A waveguide of width 5 with three bulges

x | 0 | 6 | 8 | 12 | 13 | 14 | 16 | 18 | 19 | 25
ceiling | 5 | 8 | 6 | 7 | 4 | 7 | 8 | 10 | 8 | 5
floor | 0 | 0 | 0 | 0 | 0 | 0 | 0 | 0 | 0 | 0

Two hard walls run straight between these heights, and level beyond them. Bound the eigenvalues λₙ of −∇² below the continuum.

Bounds are rounded outwards (lower ones down, upper ones up), and all levels with the potential V are rounded down. Gaps and percentages come from the printed numbers.

The continuum's edge is π²/25 = 0.3947842. A cross-section of width w costs at least V = π²/w², so the lowest level of −f″ + Vf is a lower bound. Trial states f(x) times the local transverse ground state instead see W = V + (π²(a² + ab + b²)/3 + (a − b)²/4)/w², where a and b are the floor's and ceiling's slopes. So every level of −f″ + Wf is an upper bound (Born–Huang).

x | w | a, b | Ww²
0 to 6 | 5 to 8 | 0, 1/2 | 13π²/12 + 1/16 = 10.75
6 to 8 | 8 to 6 | 0, −1 | 4π²/3 + 1/4 = 13.41
8 to 12 | 6 to 7 | 0, 1/4 | 49π²/48 + 1/64 = 10.09
12 to 13 | 7 to 4 | 0, −3 | 4π² + 9/4 = 41.73
13 to 14 | 4 to 7 | 0, 3 | 4π² + 9/4 = 41.73
14 to 16 | 7 to 8 | 0, 1/2 | 13π²/12 + 1/16 = 10.75
16 to 18 | 8 to 10 | 0, 1 | 4π²/3 + 1/4 = 13.41
18 to 19 | 10 to 8 | 0, −2 | 7π²/3 + 1 = 24.03
19 to 25 | 8 to 5 | 0, −1/2 | 13π²/12 + 1/16 = 10.75

At the energy edge − κ², the solution that decays on the left starts with f′/f = κ. By Sturm, a level lies lower exactly if f has a node or ends with f′/f < −κ. In unit steps, integrate with each step's least V at κ = 0.47, and with its largest W at κ = 0.3. The integration carries unrounded values.

to x | w there | least V | f′/f | largest W | f′/f
1 | 11/2 | 0.326 | 0.425 | 0.430 | 0.326
2 | 6 | 0.274 | 0.370 | 0.356 | 0.285
3 | 13/2 | 0.234 | 0.314 | 0.299 | 0.217
4 | 7 | 0.201 | 0.261 | 0.255 | 0.136
5 | 15/2 | 0.175 | 0.208 | 0.219 | 0.042
6 | 8 | 0.154 | 0.156 | 0.191 | −0.073
7 | 7 | 0.154 | 0.117 | 0.274 | −0.113
8 | 6 | 0.201 | 0.130 | 0.372 | −0.052
9 | 25/4 | 0.253 | 0.183 | 0.280 | −0.081
10 | 13/2 | 0.234 | 0.205 | 0.258 | −0.140
11 | 27/4 | 0.217 | 0.206 | 0.239 | −0.242
12 | 7 | 0.201 | 0.193 | 0.221 | −0.435
13 | 4 | 0.201 | 0.185 | 2.608 | 1.275
14 | 7 | 0.201 | 0.180 | 2.608 | 1.505
15 | 15/2 | 0.175 | 0.154 | 0.219 | 0.556
16 | 8 | 0.154 | 0.116 | 0.191 | 0.277
17 | 9 | 0.122 | 0.056 | 0.210 | 0.139
18 | 10 | 0.099 | −0.020 | 0.166 | −0.006
19 | 8 | 0.099 | −0.099 | 0.375 | 0.063
20 | 15/2 | 0.154 | −0.132 | 0.191 | −0.051
21 | 7 | 0.175 | −0.150 | 0.219 | −0.147
22 | 13/2 | 0.201 | −0.144 | 0.255 | −0.233
23 | 6 | 0.234 | −0.100 | 0.299 | −0.311
24 | 11/2 | 0.274 | −0.003 | 0.356 | −0.377
25 | 5 | 0.326 | 0.143 | 0.430 | −0.402

The first ends above −0.47 with no node, so no level is below 0.1738. The second ends below −0.3, so λ₁ ≤ 0.3048. These and finer steps give these levels, where with V only the first is a bound:

step | levels with V | with W
1 | 0.1804, 0.2361, 0.3098, 0.3828 | 0.3035, 0.3136
1/4 | 0.1979, 0.2492, 0.3341, 0.39102 | 0.2796, 0.2948
1/32 | 0.2035, 0.2534, 0.3423, 0.39294 | 0.2733, 0.2898

Cutting off a lead 1.5 widths down with a Robin wall of coefficient κ leaves a tail that costs at least its threshold minus κ². So λₙ is at least the smaller of that and the cut region's n-th level, which finite elements bound by Lehmann–Goerisch. The same functions, with tails that decay at the rate κ, give upper bounds. Binding is the edge minus the upper bound.

n | κ | lower | upper | binding/edge | gap/binding
1 | 0.3991 | 0.235354 | 0.235391 | 40.4% | 0.023%
2 | 0.3507 | 0.271757 | 0.271764 | 31.2% | 0.0057%
3 | 0.09806 | 0.38502 | 0.38514 | 2.44% | 1.2%

Neumann cuts at x = 0 and 25 leave level 4 at or above 0.4011, so exactly three levels lie below the edge. Of the binding energies of the first two, in steps of 1/32, V gives 120% and 115%, and W gives 76% and 85%. The stepped V also has one spurious level.